Choosing N-representability conditions beyond P, Q and G: 9 electrons in 9 orbitals of the radical C[CH]C1CC1=N

The radical C₅H₈N (SMILES C[CH]C1CC1=N, with its heavy atoms numbered from the left). Bond lengths in Å: C1–H7, C1–H9 1.09; C2–H10 1.08. We keep 9 electrons in 9 localized ROHF/6-31G orbitals of the doublet, and freeze the other 36. Filled in the mean field: 1 = σ(C2–H10), 2 = σ(C1–H7), 3 = σ(C1–H9), 4 = sp(N). Half filled: 5 = p(C2). Empty: 6 = σ*(C1–H9), 7 = σ*(C1–H7), 8 = σ*(C2–H10), 9 = outer σ(C2–H10). Outer orbitals lie beyond the valence shells.

H = Σ h_pq E_pq + ½ Σ (pq|rs)(E_pq E_rs − δ_qr E_ps), where E_pq = a_p†a_q + b_p†b_q, and a and b annihilate up and down electrons. Our bounds are for this finite model, defined by these rounded integrals, with h_pq = h_qp, (pq|rs) = (qp|rs) = (rs|pq) and all others zero. Repulsion integrals under 12 were replaced by their mean field. All energies are in millihartree.
h11 = −3013, h22 = −3035, h33 = −3073, h44 = −2107, h55 = −2541, h66 = −2206, h77 = −2186, h88 = −2102, h99 = −1627, h12 = 34, h13 = −21, h15 = −5, h17 = 5, h18 = −208, h19 = 182, h23 = −140, h24 = 2, h25 = 10, h26 = −54, h27 = −273, h28 = 9, h29 = −79, h34 = 1, h35 = −29, h36 = −244, h37 = −55, h39 = 91, h45 = 16, h49 = −17, h56 = 12, h57 = −5, h58 = 1, h67 = −10, h68 = −45, h69 = 39, h78 = 44, h79 = −9, h89 = 113
(11|11) = 692, (11|22) = 216, (11|33) = 241, (11|44) = 144, (11|55) = 453, (11|66) = 238, (11|77) = 222, (11|88) = 645, (11|99) = 464, (22|22) = 678, (22|33) = 407, (22|44) = 106, (22|55) = 255, (22|66) = 416, (22|77) = 632, (22|88) = 223, (22|99) = 240, (33|33) = 672, (33|44) = 99, (33|55) = 264, (33|66) = 627, (33|77) = 416, (33|88) = 240, (33|99) = 274, (44|44) = 740, (44|55) = 155, (44|66) = 100, (44|77) = 106, (44|88) = 142, (44|99) = 140, (55|55) = 502, (55|66) = 262, (55|77) = 255, (55|88) = 450, (55|99) = 347, (66|66) = 632, (66|77) = 425, (66|88) = 237, (66|99) = 268, (77|77) = 635, (77|88) = 226, (77|99) = 242, (88|88) = 651, (88|99) = 445, (99|99) = 376
(15|15) = 39, (18|18) = 158, (19|19) = 70, (23|23) = 18, (26|26) = 21, (27|27) = 158, (36|36) = 156, (37|37) = 21, (39|39) = 13, (58|58) = 25, (59|59) = 14, (67|67) = 21, (89|89) = 47
(11|17) = 26, (11|19) = −135, (11|27) = 33, (11|28) = −17, (11|35) = 22, (11|36) = 20, (11|45) = −16, (11|56) = −22, (11|79) = −19, (11|89) = 23, (22|17) = −16, (22|18) = 34, (22|23) = 19, (22|25) = −15, (22|28) = 25, (22|29) = 41, (22|36) = 97, (22|37) = 28, (22|39) = −16, (22|79) = 28, (33|18) = 27, (33|23) = 20, (33|26) = 27, (33|27) = 95, (33|29) = 19, (33|35) = −41, (33|39) = −59, (33|56) = 23, (33|79) = 13, (44|45) = 35, (44|49) = 17, (55|18) = 101, (55|19) = −47, (55|27) = 33, (55|35) = 26, (55|36) = 28, (55|45) = −19, (55|56) = −23, (55|59) = −13, (55|89) = −18, (66|18) = 28, (66|23) = 13, (66|26) = 21, (66|27) = 102, (66|29) = 22, (66|35) = −37, (66|39) = −55, (66|56) = 24, (66|79) = 18, (77|17) = −15, (77|18) = 33, (77|23) = 13, (77|25) = −13, (77|27) = −13, (77|28) = 23, (77|29) = 37, (77|36) = 103, (77|37) = 21, (77|39) = −20, (77|79) = 27, (88|17) = 23, (88|19) = −128, (88|27) = 32, (88|28) = −17, (88|35) = 22, (88|36) = 22, (88|45) = −16, (88|56) = −22, (88|59) = −12, (88|79) = −17, (88|89) = 24, (99|18) = −14, (99|19) = −61, (99|27) = 33, (99|36) = 14, (99|89) = 23
(15|58) = 26, (18|89) = −65, (19|89) = −19, (23|26) = 17, (23|37) = 17, (23|67) = 16, (26|37) = 16, (26|67) = 18, (27|36) = 41, (27|79) = 16, (35|36) = 13, (36|56) = −19, (36|69) = −25, (36|79) = 14, (37|67) = 18

How cheaply can we bound the energy E of the lowest doublet to within 0.15? The variational 2-RDM (two-electron reduced density matrix) lower bound, or bootstrap, is a semidefinite program. Its unknowns are the one- and two-body moments (expectation values), and it minimizes ⟨H⟩ under conditions that the true state meets. The moments that it finds, the minimizer, need not be those of any state. They can be taken real, and averaged over spin rotations. For an open shell, averaging over rotations makes the program smaller but the bound weaker. We start with the sum rules ⟨N⟩ = 9, ⟨E_pq N⟩ = 9⟨E_pq⟩ and ⟨S²⟩ = ¾, and with ⟨O†O⟩ ≥ 0 for every O that removes two electrons (the P condition), adds two (Q) or moves one (G). At each step we try further conditions, going on to larger ones, up to a limit, if none gains much. We shortlist them by their results, and from that list keep the cheapest that meets the target, or else the cheapest that gains at least nine tenths as much as the best.

For orbital 1, say, α1 = a1†a1, β1 = b1†b1, α1′ = 1 − α1, n1 = E11, m1 = 2 − n1, q1 = n1 − 1, S1 is its spin, and z1, s1 and d1 project on zero, single and double occupation. A configuration lists the number of electrons in each orbital. The upper bound comes from a trial state, here the lowest doublet eigenvector, at −15233.330. Its main configurations, with their weights rounded down, are 222210000 97.0%, 202210200 0.81%, 220212000 0.80%, 022210020 0.75%, 122210010 0.19%, 211211100 0.12%. Numbers are computed in floating point unless they are called proved. Proved bounds are rounded outwards. Unproved energies and gains can be off by 1 in their last digit, as we round them so that they add up. Working uses the printed numbers, an expectation value given without working uses the unrounded moments, and a 0 may be a small number rounded.

Step 1. P, Q and G give −15236.778, which leaves a gap of 3.448. We show a few of the moments, rounded, in units of 10⁻⁴. We mostly pick ones that differ a lot from the trial state's, or that a test below depends on.
moment | meaning | trial state | minimizer
z3 | σ(C1–H9) empty | 84 | 97
m1m2 | holes in σ(C2–H10) times holes in σ(C1–H7) | 4 | 236
m1n7 | holes in σ(C2–H10) times electrons in σ*(C1–H7) | 4 | 227
m3n6 | holes in σ(C1–H9) times electrons in σ*(C1–H9) | 348 | 386
S3·S5 | spin correlation of σ(C1–H9) and p(C2) | 0 | −99
E81 | an electron from σ(C2–H10) to σ*(C2–H10) | −37 | −41
E72² | a pair from σ(C1–H7) to σ*(C1–H7) | −1813 | −1890
Against the trial state, the minimizer changes the terms of H that move no electrons by +5.21. Among the others, it saves most on moving an electron from σ(C2–H10) to σ*(C2–H10) (−1.28), then a pair from σ(C1–H7) to σ*(C1–H7) (−1.22), then a pair from σ(C2–H10) to σ*(C2–H10) (−1.11).

Erdahl's T1 condition is ⟨O†O + OO†⟩ ≥ 0 for any sum O of products of three annihilators. The three-body terms cancel. T2 is like T1, but for products of a creator followed by two annihilators. The negative eigenvalues of the whole T1 matrix, over spin orbitals, add up to −1388 in those units, with most weight on products of the orbitals 356 (15%), 257 (8%), 158 (8%) and 157 (4%). Those of T2 add up to −6012, led by 3†35 (4%), 5†36 (3%), 8†17 (3%) and 2†17 (2%).

To find the numbered tests, we scan thousands of simple inequalities at the minimizer, and pick a few that it breaks, favouring short ones with a large estimated gain.

(1) An odd number of electrons in σ(C1–H9), p(C2) and σ*(C1–H9) leaves a net spin. With Y = m3 − q5 − n6 and T = S3 + S5 + S6, Y + 2Tz is odd, so its square is at least 1, and averaging over rotations gives 3Y² + 4T² ≥ 3.
⟨Y²⟩ = ⟨1 + m3 + n6 + 2 z3 − s5 + 2 d6 − 2 m3q5 − 2 m3n6 + 2 q5n6⟩ = 10000 + 202 + 201 + 2(97) − 9970 + 2(96) − 2(0) − 2(386) + 2(−15) = 17
⟨T²⟩ = ⟨¾ s3 + ¾ s5 + ¾ s6 + 2 S3·S5 + 2 S3·S6 + 2 S5·S6⟩ = ¾(9) + ¾(9970) + ¾(9) + 2(−99) + 2(−4) + 2(1) = 7287
⟨3Y² + 4T² − 3⟩ = 3(17) + 4(7287) − 30000 = −801, which is impossible. The trial state gives 69.

(2) W = S3·S5 − 3 S3·S7 vanishes unless σ(C1–H9) has an unpaired electron. If only orbital 5 has one too, W ≥ −¾, and if only 7 has, W ≥ −¾. If both have, W is −½ in the quartet and ½ ± ½√13 in the doublets. So, rounding down, W ≥ −(11/8) s3.
⟨(11/8) s3 + S3·S5 − 3 S3·S7⟩ = (11/8)(9) + (−99) − 3(3) ≈ −96, which is impossible. The trial state gives 14.

Braces limit O to some orbitals. Three sets in braces give the orbitals for each of O's three factors. Doublet or quartet limits O to that spin. We can ask that a few orbitals have a positive reduced density matrix, with only the electron numbers and spins that the other orbitals can complete. Its higher moments are new unknowns, shared with any other condition on those orbitals.
A condition's cost is its number of Lagrange multipliers: one for an equation or inequality, and r(r + 1)/2 for each spin block with r rows, which makes 10044 for P, Q and G. Its least eigenvalue is that of its matrix at the current minimizer, in the moments' units, with a row for each distinct product of operators. Its gain is the rise in the bound when we add it and solve again. A density matrix has a row for each allowed state. Higher moments are chosen to make the least eigenvalue as large as possible, even where kept conditions share them.
To search for good orbitals for a type of condition, we estimate the gains of many choices, solve with up to three of the most promising, and list the best. Other candidates may just take the orbitals of a numbered test. In all we solve with 11 conditions, and list 8.
condition | cost | least eigenvalue | gain
(2) alone | 1 | – | 0.106
(1) alone | 1 | – | 0.145
doublet T1 on {1,8}{1,8,9}{5,8,9} | 136 | −49 | 0.769
T1 on {1,5,8,9} | 220 | −49 | 0.892
quartet T2 on {2,3,6,7} | 300 | −11 | 0.712
(2) for every choice of orbitals | 504 | – | 0.201
density matrix of {1,5,8,9} | 945 | −1.3 | 1.361
T2 on {1,5,8}†{1,8,9}{1,5,8,9} | 1206 | −61 | 1.214
We keep the density matrix of {1,5,8,9}, and the gap falls to 2.087.

Step 2.
moment | meaning | trial state | minimizer
m1m2 | holes in σ(C2–H10) times holes in σ(C1–H7) | 4 | 216
S3·S5 | spin correlation of σ(C1–H9) and p(C2) | 0 | −80
S5·S7 | spin correlation of p(C2) and σ*(C1–H7) | 0 | 41
S6·S7 | spin correlation of σ*(C1–H9) and σ*(C1–H7) | −8 | −4
E72² | a pair from σ(C1–H7) to σ*(C1–H7) | −1813 | −1889

The negative eigenvalues of T1 add up to −1107, led by 356 (14%), 257 (11%), 236 (4%) and 237 (4%). Those of T2 add up to −4957, led by 3†35 (4%), 5†36 (3%), 5†27 (3%) and 7†57 (2%).

(3) While σ*(C1–H7) holds one electron, the other orbitals have spin 0 or 1, to make ½ in all. Then S7·S = ½(S² + S7² − (S − S7)²) is ¾ or −¼. So S7·S ≤ ¾ s7.
⟨S7·S⟩ = ⟨¾ s7 + S1·S7 + S2·S7 + S3·S7 + S4·S7 + S5·S7 + S6·S7 + S7·S8 + S7·S9⟩ = ¾(8) + (−3) + (−4) + 3 + 0 + 41 + (−4) + 3 + 0 = 42
⟨¾ s7 − S7·S⟩ = ¾(8) − 42 = −36, which is impossible. The trial state gives 9.7. Mixing in 36/45.7 ≈ 79% of the trial state would repair it, so alone it can close at most that much of the gap.

(4) Let T = S2 + S7, the spin of σ(C1–H7) and σ*(C1–H7), and R = S − T. They must couple to spin ½, so T·S = ½(S² + T² − R²) is 0 if T² = 0, and otherwise has these ranges: T² = ¾, −¼ to ¾; T² = 2, −½ to 1. So T² − T·S ≥ 0.
⟨T·R⟩ = ⟨S1·S2 + S2·S3 + S2·S4 + S2·S5 + S2·S6 + S2·S8 + S2·S9 + S1·S7 + S3·S7 + S4·S7 + S5·S7 + S6·S7 + S7·S8 + S7·S9⟩ = 2 + (−5) + 0 + 37 + 4 + (−3) + 0 + (−3) + 3 + 0 + 41 + (−4) + 3 + 0 = 75
With T·S = T² + T·R, ⟨T² − T·S⟩ = ⟨−T·R⟩ = −75, which is impossible. The trial state gives 11.5.

(5) The spin of p(C2) can couple to σ*(C1–H7) only while that holds one electron, and S5·S7 is −¾ in a singlet and ¼ in a triplet. So S5·S7 ≤ ¼ s7.
⟨¼ s7 − S5·S7⟩ = ¼(8) − 41 = −39, which is impossible. The trial state gives 3.4.

We solve with 13 conditions, and list 9.
condition | cost | least eigenvalue | gain
(4) alone | 1 | – | 0.086
(3) alone | 1 | – | 0.025
density matrix of {5,7} | 15 | −19 | 0.040
(4) for every choice of orbitals | 36 | – | 0.095
density matrix of {2,5,7} | 105 | −5.0 | 0.114
doublet T1 on {2,3,6,7} | 210 | −11 | 0.679
T2 on {6,7}†{6,7}{2,3,7} | 308 | −9.9 | 0.409
T2 on {2,5,7} | 423 | −53 | 0.103
T1 on {2,3,6,7,9} | 875 | −11 | 0.748
We keep doublet T1 on {2,3,6,7}, and the gap falls to 1.408.

Step 3.
moment | meaning | trial state | minimizer
m1m2 | holes in σ(C2–H10) times holes in σ(C1–H7) | 4 | 194
S2·S5 | spin correlation of σ(C1–H7) and p(C2) | 0 | 37
S3·S5 | spin correlation of σ(C1–H9) and p(C2) | 0 | −80
S5·S7 | spin correlation of p(C2) and σ*(C1–H7) | 0 | 41
E53 | an electron from σ(C1–H9) to p(C2) | −34 | −23

The negative eigenvalues of T1 add up to −1095, led by 356 (15%), 257 (11%), 278 (5%) and 136 (4%). Those of T2 add up to −4967, led by 3†35 (4%), 5†36 (3%), 5†27 (3%) and 7†57 (2%).

(6) An odd number of electrons in σ(C1–H7), p(C2) and σ*(C1–H7) leaves a net spin. With Y = m2 − q5 − n7 and T = S2 − S5 + S7, Y + 2Tz is odd, so 3Y² + 4T² ≥ 3.
⟨Y²⟩ = ⟨1 + m2 + n7 + 2 z2 − s5 + 2 d7 − 2 m2q5 − 2 m2n7 + 2 q5n7⟩ = 10000 + 194 + 191 + 2(89) − 9980 + 2(88) − 2(8) − 2(363) + 2(1) = 19
⟨T²⟩ = ⟨¾ s2 + ¾ s5 + ¾ s7 − 2 S2·S5 + 2 S2·S7 − 2 S5·S7⟩ = ¾(16) + ¾(9980) + ¾(15) − 2(37) + 2(−4) − 2(41) ≈ 7344
⟨3Y² + 4T² − 3⟩ = 3(19) + 4(7344) − 30000 = −567, which is impossible. The trial state gives 67.

T2′ extends T2 by letting each of its two squares add its own single annihilators, on any of the same orbitals, to O.
We solve with 18 conditions, and list 11.
condition | cost | least eigenvalue | gain
(6) alone | 1 | – | 0.111
doublet T1 on {2,5}{5,7}{2,6,8} | 190 | −53 | 0.199
(6) for every choice of orbitals | 252 | – | 0.118
T2 on {1,5,7}†{2,7}{5,7} | 276 | −50 | 0.136
quartet T2 on {2,3,5,6} | 300 | −47 | 0.211
T1 on {1,2,5,6,7} | 875 | −55 | 0.238
T1 on {2,3,6,7,9} | 875 | −4.7 | 0.069
density matrix of {2,5,6,7} | 945 | −1.2 | 0.267
density matrices of {2,5,6,7} and {2,5,7,8} | 1890 | −1.2 | 0.364
T2′ on {2,3,5,6,7,8}†{2,3}{6,7} | 2130 | −51 | 0.354
T1 on {1,2,3,5,6,7} | 2695 | −57 | 0.564
The last addition has cut the gain of T1 on {2,3,6,7,9} from 0.748 to 0.069. We keep T1 on {1,2,3,5,6,7}, and the gap falls to 0.844.

Step 4.
moment | meaning | trial state | minimizer
m1m2 | holes in σ(C2–H10) times holes in σ(C1–H7) | 4 | 176
m1n7 | holes in σ(C2–H10) times electrons in σ*(C1–H7) | 4 | 170
m2n8 | holes in σ(C1–H7) times electrons in σ*(C2–H10) | 4 | 149
n6n8 | electrons in σ*(C1–H9) times electrons in σ*(C2–H10) | 3 | 78
E91² | a pair from σ(C2–H10) to outer σ(C2–H10) | −539 | −586
Against the trial state, the minimizer changes the terms of H that move no electrons by +1.93. Among the others, it saves most on moving a pair from σ(C2–H10) to outer σ(C2–H10) (−0.33), then two electrons from σ(C1–H7) and σ(C1–H9) to σ*(C1–H9) and σ*(C1–H7) (−0.32), then a pair from σ(C2–H10) to σ*(C2–H10) (−0.29).

The negative eigenvalues of T1 add up to −469, led by 368 (7%), 236 (7%), 278 (6%) and 158 (6%). Those of T2 add up to −2657, led by 7†27 (3%), 8†58 (3%), 8†18 (3%) and 8†27 (2%).

(7) This tests the amplitude for moving an electron from σ(C1–H7) to σ*(C2–H10) with the T1 operators u = a2b2a7, v = a2a7b8 and w = a3b3a7, writing (u,v) for ⟨u†v + vu†⟩.
(u,u) = ⟨α2β2α7 + α2′β2′α7′⟩ = ⟨½ n7 + z2 − ½ m2n7⟩ = ½(187) + 86 − ½(354) = 2.5
(v,v) = ⟨α2α7β8 + α2′α7′β8′⟩ = ⟨½ m2 − ¼ m2n7 − ¼ m2n8 + ¼ n7n8 + ⅓ S2·S7 − ⅓ S2·S8 − ⅓ S7·S8⟩ = ½(189) − ¼(354) − ¼(149) + ¼(140) + ⅓(−4) − ⅓(−4) − ⅓(1) ≈ 3.4
(w,w) = ⟨α3β3α7 + α3′β3′α7′⟩ = ⟨½ n7 + z3 − ½ m3n7⟩ = ½(187) + 87 − ½(27) = 167
(u,v) = ⟨b8†b2α2′ − b8†b2α7⟩ = ⟨½ E82m2 − ⅓ E82n7 − ⅙ E72E87⟩ = ½(7) − ⅓(−7) − ⅙(−1) = 6
(u,w) = ⟨a3†b3†b2a2⟩ = ⟨½ E32²⟩ = ½(32) = 16
(v,w) = ⟨−a2†b8†b3a3⟩ = ⟨−½ E23E83⟩ = −½(1) = −0.5
For O = 9u − 7v − w, (O,O) = 81(2.5) + 49(3.4) + 167 − 126(6) − 18(16) + 14(−0.5) ≈ −515, which is impossible. The trial state gives 205. So alone it can close at most 515/720 ≈ 72% of the gap.

(8) This tests the amplitude for moving an electron from σ*(C1–H9) to σ*(C2–H10) with the T2 operators u = E83a6, v = E83a8, w = E73a6 and x = n8a3.
(u,u) = ⟨n6 − ½ m3n6 + ½ m3n8 − ½ n6n8 − 2 S3·S8⟩ = 190 − ½(357) + ½(71) − ½(78) − 2(7) = −6, which is already impossible
(v,v) = ⟨n8 − d8 − 2 S3·S8⟩ = 180 − 79 − 2(7) = 87
(w,w) = ⟨n6 − ½ m3n6 + ½ m3n7 − ½ n6n7 − 2 S3·S7⟩ = 190 − ½(357) + ½(27) − ½(23) − 2(3) = 7.5
(x,x) = ⟨n8 + 2 d8⟩ = 180 + 2(79) = 338
(u,v) = ⟨E86 − ½ E86n8 − ½ E86m3⟩ = 25 − ½(3) − ½(11) = 18
(u,w) = ⟨−½ E87n6 + E83E37⟩ = −½(7) + (−1) = −4.5
(u,x) = ⟨−½ E86 − ½ E86n8 + ½ E83E36⟩ = −½(25) − ½(3) + ½(6) = −11
(v,w) = ⟨−½ E86E78⟩ = −½(−11) = 5.5
(v,x) = ⟨−½ n8 − d8⟩ = −½(180) − 79 = −169
(w,x) = ⟨−½ E76n8⟩ = −½(16) = −8
For O = 3u − 2v + w − x, (O,O) = 9(−6) + 4(87) + 7.5 + 338 − 12(18) + 6(−4.5) − 6(−11) − 4(5.5) + 4(−169) − 2(−8) = −219.5, which is impossible. The trial state gives 154.

We solve with 15 conditions, and list 10.
condition | cost | least eigenvalue | gain
(7) alone | 1 | – | 0.011
T2 on {7,8}†{3}{6,8} | 46 | −8.5 | 0.007
doublet T1 on {2,3,8}{3,7,9}{2,3,6,8} | 861 | −8.5 | 0.060
T1 on {2,3,5,6,9} | 875 | −5.0 | 0.068
density matrix of {2,3,7,8} | 945 | −0.56 | 0.109
density matrix of {2,7,8,9} | 945 | −0.73 | 0.101
density matrices of {1,2,7,9} and {2,7,8,9} | 1890 | −0.84 | 0.132
T2 on {3,6,7,8} | 2380 | −10 | 0.021
T2 on {1,2,3,7,8}†{2,6,7}{1,2,3,7} | 6085 | −39 | 0.120
T1 on {2,3,5,6,7,8,9} | 6958 | −19 | 0.270
We keep T1 on {2,3,5,6,7,8,9}, and the gap falls to 0.574.

Step 5.
moment | meaning | trial state | minimizer
m1m2 | holes in σ(C2–H10) times holes in σ(C1–H7) | 4 | 162
m1n7 | holes in σ(C2–H10) times electrons in σ*(C1–H7) | 4 | 157
m2n8 | holes in σ(C1–H7) times electrons in σ*(C2–H10) | 4 | 150
E81² | a pair from σ(C2–H10) to σ*(C2–H10) | −1742 | −1757
E91² | a pair from σ(C2–H10) to outer σ(C2–H10) | −539 | −574

The negative eigenvalues of T1 add up to −209, led by 236 (10%), 267 (10%), 158 (8%) and 138 (7%). Those of T2 add up to −1238, led by 8†18 (5%), 1†18 (4%), 7†27 (4%) and 2†27 (3%).

We solve with 14 conditions, and list 11.
condition | cost | least eigenvalue | gain
T1 on {1,2,7,8,9} | 875 | −4.4 | 0.029
density matrices of {1,2,7,9} and {2,7,8,9} | 1890 | −0.68 | 0.072
density matrices of {1,2,7,9} and {1,7,8,9} | 1890 | −0.90 | 0.107
T2 on {1,2,3,7}†{1,2,7}{2,6,7} | 1896 | −30 | 0.027
T2 on {1,2,3,7} | 2380 | −30 | 0.023
T2′ on {2,3,5,6,7} | 10455 | −4.0 | 0.071
T2 on {1,2,3,4,7,9}†{2,7,8}{1,2,3,4,7} | 14874 | −30 | 0.028
T1 on {1,2,3,5,6,7,8,9} | 15792 | −13 | 0.147
quartet T2 on {1,2,3,6,7,8,9}†{1,3,5,6,7,8,9}{2,3,5,6,7,8,9} | 19306 | −8.9 | 0.125
all of T1 | 32490 | −13 | 0.149
T2 on {1,2,3,4,6,7,9}†{2,3,7}{1,2,3,4,5,6,7,8} | 45402 | −39 | 0.145
We keep T1 on {1,2,3,5,6,7,8,9}, and the gap falls to 0.427.

Step 6.
moment | meaning | trial state | minimizer
m1m2 | holes in σ(C2–H10) times holes in σ(C1–H7) | 4 | 158
m1n7 | holes in σ(C2–H10) times electrons in σ*(C1–H7) | 4 | 154
m2n8 | holes in σ(C1–H7) times electrons in σ*(C2–H10) | 4 | 145
E91² | a pair from σ(C2–H10) to outer σ(C2–H10) | −539 | −569
E62E73 | electrons from σ(C1–H7) to σ*(C1–H9) and from σ(C1–H9) to σ*(C1–H7) | −120 | −140

The negative eigenvalues of T1 add up to −2, led by 469 (7%), 459 (7%), 267 (6%) and 369 (6%). Those of T2 add up to −533, led by 7†27 (9%), 8†18 (9%), 1†18 (6%) and 2†27 (6%).

condition | cost | least eigenvalue | gain
T2 on {1,2,3,5,6,7} | 27531 | −38 | 0.112
all of T1 | 32490 | −0.13 | 0.002
T2 on {2,3,6,7,8,9}†{1,2,6,7}{1,2,3,6,7,8,9} | 34806 | −32 | 0.082
We keep T2 on {1,2,3,5,6,7}, and the gap falls to 0.315.

Step 7.
moment | meaning | trial state | minimizer
m1m2 | holes in σ(C2–H10) times holes in σ(C1–H7) | 4 | 18
m1m3 | holes in σ(C2–H10) times holes in σ(C1–H9) | 4 | 19
m1n6 | holes in σ(C2–H10) times electrons in σ*(C1–H9) | 4 | 22
E91² | a pair from σ(C2–H10) to outer σ(C2–H10) | −539 | −567
E62E73 | electrons from σ(C1–H7) to σ*(C1–H9) and from σ(C1–H9) to σ*(C1–H7) | −120 | −134
Against the trial state, the minimizer changes the terms of H that move no electrons by +0.87. Among the others, it saves most on moving a pair from σ(C2–H10) to outer σ(C2–H10) (−0.20), then two electrons from σ(C1–H7) and σ(C1–H9) to σ*(C1–H9) and σ*(C1–H7) (−0.13), then a pair from σ(C1–H7) to σ*(C1–H7) (−0.09).

The negative eigenvalues of T2 add up to −159, led by 9†68 (5%), 8†58 (4%), 1†15 (3%) and 6†36 (3%).

We solve with 5 conditions, and list 4.
condition | cost | least eigenvalue | gain
density matrix of {3,5,8,9} | 945 | −0.05 | 0.042
quartet T2 on {2,3,5,6,7,8,9} | 10878 | −1.9 | 0.031
T2 on {2,3,5,6,7,9} | 27531 | −2.7 | 0.028
T2 on {2,3,6,7,8,9}†{1,2,6,7}{1,2,3,6,7,8,9} | 34806 | −1.5 | 0.018
We keep the density matrix of {3,5,8,9}, and the gap falls to 0.273.

Step 8.
moment | meaning | trial state | minimizer
m1m3 | holes in σ(C2–H10) times holes in σ(C1–H9) | 4 | 19
m1n6 | holes in σ(C2–H10) times electrons in σ*(C1–H9) | 4 | 24
n6n8 | electrons in σ*(C1–H9) times electrons in σ*(C2–H10) | 3 | 17
E91² | a pair from σ(C2–H10) to outer σ(C2–H10) | −539 | −554
E62E73 | electrons from σ(C1–H7) to σ*(C1–H9) and from σ(C1–H9) to σ*(C1–H7) | −120 | −135

The negative eigenvalues of T2 add up to −137, led by 8†58 (5%), 1†15 (4%), 9†29 (3%) and 9†59 (3%).

We solve with 4 conditions, and list 3.
condition | cost | least eigenvalue | gain
density matrix of {1,3,6,9} | 945 | −0.02 | 0.013
quartet T2 on {2,3,5,6,7,8,9} | 10878 | −1.4 | 0.022
T2 on {2,3,5,6,7,8,9}†{2,3,6,7}{2,5,6,7,8,9} | 45402 | −2.1 | 0.036
We keep T2 on {2,3,5,6,7,8,9}†{2,3,6,7}{2,5,6,7,8,9}, and the gap falls to 0.237.

We stop here, at our limit of eight steps.

These eight additions cost 100478, and fall short of the target. Leaving out each addition in turn would lose 0.189, 0.000, 0.000, 0.000, 0.064, 0.012, 0.031 and 0.036. For comparison, P, Q and G would leave 0.632 with all of T1 at a cost of 32490, or 0.021 with all of T2′ at a cost of 332028.

For the member of the multiplet with Sz = S, which S₊ annihilates, instead of the average over rotations, P, Q and G alone would cost 29151 and leave an energy gap of 1.764.

For the conditions that we kept, the Lagrange multipliers write H as a constant plus terms with nonnegative expectation values (a sum-of-squares certificate, too long to print). Rounding them and the trial state, checking in exact arithmetic and rounding the result outwards proves −15233.568 ≤ E ≤ −15233.330.
Evaluating the certificate in the trial state shows where the remaining gap is, rounded so as to add up: 0.024 in P, 0.007 in Q, 0.066 in G, 0.022 in the density matrix of {1,5,8,9}, 0.043 in T1 on {1,2,3,5,6,7,8,9}, 0.019 in T2 on {1,2,3,5,6,7}, 0.009 in the density matrix of {3,5,8,9} and 0.047 in T2 on {2,3,5,6,7,8,9}†{2,3,6,7}{2,5,6,7,8,9}. The other conditions have under 0.001 each.